Order of two Bloch levels at Z in a tetragonal lattice with space group P4/n

A particle in the infinite continuum has H = −∇² + V, with

V = −4 C₁ − 1.5 C₂
C₁ = sin x sin y cos z
C₂ = sin(2x + y) sin z + sin(x − 2y) sin z

The coordinates are the phases bᵢ·r of the cell's reciprocal basis, so ∇² = ∂x² + ∂y² + 1.5∂z², with energies in units of ħ²b₁²/2m. Reciprocal vectors G = (h, j, l) have integer entries, and |G|² = h² + j² + 1.5l².

At Bloch vector k = (0, 0, 1/2), sector A is even under (x, y, z) → (−x, −y, −z) and (−y, x + π, −z). Sector B is odd under (−x, −y, −z) and (−y, x + π, −z). Bound their lowest levels, E_A and E_B, and Δ = E_B − E_A.

Bounds are rounded outwards (lower ones down, upper ones up), and each term in a sum's upper bound is rounded up. Percentages and bounds on Δ come from the printed numbers.

Term by term V ≥ −(4×1 + 1.5×2) = −7, and subdividing the cell proves V ≥ v = −5.01.

Sector A has symmetrized waves of kinetic energy 0.375, 1.375, 2.375, …, of which five are needed.

function | kinetic energy t | mean square
f₁ = cos(z/2) | 0.375 | 1/2
f₂ = sin x sin y cos(z/2) | 2.375 | 1/8
f₃ = sin(2x + y) sin(z/2) + sin(x − 2y) sin(z/2) | 5.375 | 1/2
f₄ = sin x sin y cos(3z/2) | 5.375 | 1/8
f₅ = sin(2x + y) sin(3z/2) + sin(x − 2y) sin(3z/2) | 8.375 | 1/2

C₁f₁ = (1/2) f₂ + (1/2) f₄
C₂f₁ = (1/2) f₃ + (1/2) f₅
Vf₁ = −2 f₂ − 0.75 f₃ − 2 f₄ − 0.75 f₅

So f₁ has energy θ = 0.375, and squared couplings (after normalization) w₂ = 2²/4 = 1, w₃ = 0.75² = 0.5625, w₄ = 2²/4 = 1 and w₅ = 0.75² = 0.5625. W = V − v is nonnegative with mean 5.01 in f₁, so Cauchy–Schwarz gives W ≥ |Wf₁⟩⟨Wf₁|/⟨f₁, Wf₁⟩ (Aronszajn). This rank-one term lifts the lowest level of −∇² + v from −4.635 to at least E, for any E between that and the next level, −3.635, at which Σ w/(t + v − E) ≤ 5.01²/(E + 4.635) − 5.01. At E = −3.64 the left side is 1/1.005 + 1.5625/4.005 + 0.5625/7.005 ≤ 0.996 + 0.391 + 0.081 = 1.468 and the right is at least 20.216, so E_A ≥ −3.64. V averages 0 in f₂, so f₁ + u f₂ has energy (0.375 − u + 0.59375 u²)/(1 + 0.25 u²), and u = 0.83 gives E_A ≤ −0.03.

Sector B starts at t = 0.375, 1.375, 2.375, …, of which five are needed.

function | t | mean square
g₁ = sin(z/2) | 0.375 | 1/2
g₂ = sin x sin y sin(z/2) | 2.375 | 1/8
g₃ = sin(2x + y) cos(z/2) + sin(x − 2y) cos(z/2) | 5.375 | 1/2
g₄ = sin x sin y sin(3z/2) | 5.375 | 1/8
g₅ = sin(2x + y) cos(3z/2) + sin(x − 2y) cos(3z/2) | 8.375 | 1/2

C₁g₁ = −(1/2) g₂ + (1/2) g₄
C₂g₁ = (1/2) g₃ − (1/2) g₅
Vg₁ = 2 g₂ − 0.75 g₃ − 2 g₄ + 0.75 g₅

Here θ = 0.375, and w₂ = 2²/4 = 1, w₃ = 0.75² = 0.5625, w₄ = 2²/4 = 1 and w₅ = 0.75² = 0.5625. Now W has mean 5.01, and E = −3.64 lies between −4.635 and −3.635. The sum is 1/1.005 + 1.5625/4.005 + 0.5625/7.005 ≤ 0.996 + 0.391 + 0.081 = 1.468, against 5.01²/0.995 − 5.01 ≥ 20.216, so E_B ≥ −3.64. V averages 0 in g₂, so g₁ + u g₂ has energy (0.375 + u + 0.59375 u²)/(1 + 0.25 u²), and u = −0.83 gives E_B ≤ −0.03.

So far −3.61 ≤ Δ ≤ 3.61, which leaves the order open. Now let P project on a sector's n functions of least kinetic energy, listed above or not. Ritz's upper bound ignores the rest. Schur's lower bound keeps the couplings to them, but lowers V to −5.01 among them. Aronszajn's lowers W = V + 5.01 ≥ 0 to WP(PWP)⁻¹PW, and also bounds the second level, which Temple's inequality needs.

sector | n | Ritz (upper) | Schur | Aronszajn | Temple | (upper − best lower)/splitting | time
A | 1 | 0.38 | −3.64 | −3.64 | no bound | 8983% | 4 ms
A | 3 | −0.04 | −2.05 | −1.73 | no bound | 3776% | 4 ms
A | 9 | −0.38 | −0.66 | −0.63 | −1.21 | 559% | 4 ms
A | 20 | −0.501 | −0.526 | −0.524 | −0.650 | 51% | 6 ms
A | 46 | −0.5173 | −0.5185 | −0.5185 | −0.5312 | 2.7% | 9 ms
A | 104 | −0.5182723 | −0.5182772 | −0.5182771 | −0.5183821 | 0.011% | 23 ms
A | 234 | −0.51827667 | −0.51827668 | −0.51827669 | −0.51827680 | 2.2×10⁻⁵% | 0.1 s
B | 1 | 0.38 | −3.64 | −3.64 | no bound | 8983% | 4 ms
B | 3 | −0.08 | −2.04 | −1.73 | no bound | 3687% | 4 ms
B | 9 | −0.37 | −0.64 | −0.60 | no bound | 514% | 5 ms
B | 20 | −0.459 | −0.481 | −0.479 | −1.682 | 45% | 7 ms
B | 46 | −0.47276 | −0.47372 | −0.47371 | −0.57065 | 2.1% | 12 ms
B | 104 | −0.4735194 | −0.4735236 | −0.4735236 | −0.4743560 | 0.0094% | 31 ms
B | 234 | −0.47352308 | −0.47352310 | −0.47352310 | −0.47352408 | 4.5×10⁻⁵% | 0.1 s

Hence 0.04475357 ≤ Δ ≤ 0.04475360, and A is lower. Among all the levels at this k (uncertified), E_A is band 1 and E_B is band 2.

First-order perturbation theory gives Δ = 0, missing the splitting. Second order gives 0.375 − 1/2 − 1.5625/5 − 0.5625/8 ≈ −0.508 for A, which is provably too high, by about 23% of |Δ|. For B it gives 0.375 − 1/2 − 1.5625/5 − 0.5625/8 ≈ −0.508, which is provably too low, by about 77% of |Δ|.

Against E_A ≈ −0.518, at n = 9 the Ritz value, −0.384, is 0.134 too high and the Schur bound, −0.654, is 0.136 too low. The omitted part of the state has mean kinetic energy 8.9 and mean potential −1.3 (uncertified), where the bound assumes −5.01. Giving every omitted function the least of their kinetic energies, 7.375, makes the Schur bound −0.775, which multiplies its error by 1.9. Using the floor −7 instead makes the Schur bound −0.905, which multiplies its error by 2.8.